Temple's bound with a proved gap for a 16-site piece of the square lattice in the Hubbard model

The sites, with one orbital each, lie on a square grid:

 1   2   3
 4   5   6   7   8
     9  10  11  12
    13  14
    15  16

The 22 nearest-neighbour bonds are 1–2–3, 4–5–6–7–8, 9–10–11–12, 13–14, 15–16, 1–4, 2–5, 3–6, 5–9, 6–10, 7–11, 8–12, 9–13, 10–14, 13–15 and 14–16. The Hamiltonian is H = −t Σ hᵢⱼ + U Σ nᵢ↑nᵢ↓, where hᵢⱼ = Σσ (c†ᵢσ cⱼσ + h.c.) hops along a bond. Here t = 1 and U = 2, so energies are in units of t.

With five electrons and total spin 3/2, this finite lattice model has 24,752 multiplets, with energies E₀ ≤ E₁ ≤ …. We bound E₀ from both sides, using only products of the Hamiltonian with vectors.

Bounds are rounded outwards: lower ones (including Temple's ρ) down, and upper ones (the mean energies) up. Differences and percentages come from the printed numbers.

Temple's inequality says that a state with mean energy m and variance σ² gives E₀ ≥ m − σ²/(ρ − m), provided that m < ρ ≤ E₁. It follows from ⟨(H − E₀)(H − ρ)⟩ ≥ 0. A Ritz value for E₁ is an upper bound, so it can't serve as ρ. But the repulsion is positive, so no level Eⱼ falls as U grows, and at U = 0 all are known. The one-electron levels are ±3.0539, ±2.2328, ±2.1288, ±1.2393, ±1.0163, ±0.6438, ±0.4162 and 0 (twice). Listing their occupations from the lowest up, the free quartets begin:

level | occupations | energy
E₀ | 2111 | −11.7087
E₁ | 21101 | −11.4857
E₂ | 211001 | −11.1132
E₃ | 1211 | −10.8876
E₄ | 2110001 | −10.8856
E₅ | 1121 | −10.7836

The free E₁ gives ρ = −11.486, but at U = 2 the best trial state has m = −11.2983783, which is above it. So start from E₂ ≥ −11.114 and raise U in steps, with the start and the steps planned from the numerical low spectrum up to the final U. Eⱼ ≥ x means that at most j levels lie below x, so finding i of them in a window under x leaves at most j − i below the window, there and at all larger U. Residuals verify each value to 10⁻⁴ (0.2 s in all, without the planning).

U | known | eigenvalues found below that | conclusion
1.65 | E₂ ≥ −11.114 | −11.1221 | E₁ ≥ −11.123

So ρ = −11.123 is valid at U = 2. The trial states are Lanczos vectors grown from the free ground quartet, which has Σ⟨nᵢ↑nᵢ↓⟩ = 0.0046 + 0.0145 + 0.0047 + 0.0054 + 0.0369 + 0.0489 + 0.0168 + 0.0043 + 0.0218 + 0.0527 + 0.0164 + 0.0042 + 0.0128 + 0.0141 + 2×0.0030 = 0.2641, and so m ≈ −11.7087 + 2×0.2641. The tridiagonal matrix begins with −11.18, −3.44, −3.94, −4.26, −4.31 on its diagonal and 0.88, 2.65, 3.02, 3.33 beside it. Lehmann's bound is Temple's for the vector of the same Krylov space that makes it highest. Widths are shares of the 0.118 that m gains in all.

Lanczos steps | m ≥ E₀ | σ² | ρ − m | Temple | width | Lehmann | width
0 | −11.18013 | 0.778 | 0.05713 | −24.8 | 11542% | −24.8 | 11542%
1 | −11.279 | 0.0878 | 0.156 | −11.85 | 484% | −11.79 | 433%
2 | −11.2928 | 0.0189 | 0.1698 | −11.41 | 99% | −11.383 | 76%
3 | −11.296 | 0.00660 | 0.173 | −11.335 | 33% | −11.323 | 23%
4 | −11.2975 | 0.00278 | 0.1745 | −11.314 | 14% | −11.3073 | 8.3%
6 | −11.298229 | 0.000486 | 0.175229 | −11.3011 | 2.4% | −11.2998 | 1.3%
8 | −11.298346 | 0.000122 | 0.175346 | −11.29905 | 0.60% | −11.29868 | 0.28%
10 | −11.298372 | 0.0000326 | 0.175372 | −11.29856 | 0.16% | −11.298458 | 0.073%
12 | −11.2983783 | 0.0000084 | 0.1753783 | −11.298427 | 0.041% | −11.298400 | 0.018%

Taking E₀ ≈ −11.2983783, after two steps the upper bound is off by 0.0056 and Temple's by 0.11. The inequality allows the admixed states to sit at ρ, 0.175 above E₀, while their typical excitation energy σ²/(m − E₀) is 0.0189/0.0056 ≈ 3.4. The numerical E₁ ≈ −11.064 in place of ρ would narrow Temple's last bracket by a factor of 1.34. Temple's last bound is −11.298427, and Lehmann's best gives −11.298400 ≤ E₀ ≤ −11.2983783. This quartet is nondegenerate, with the next at least 0.1753783 higher.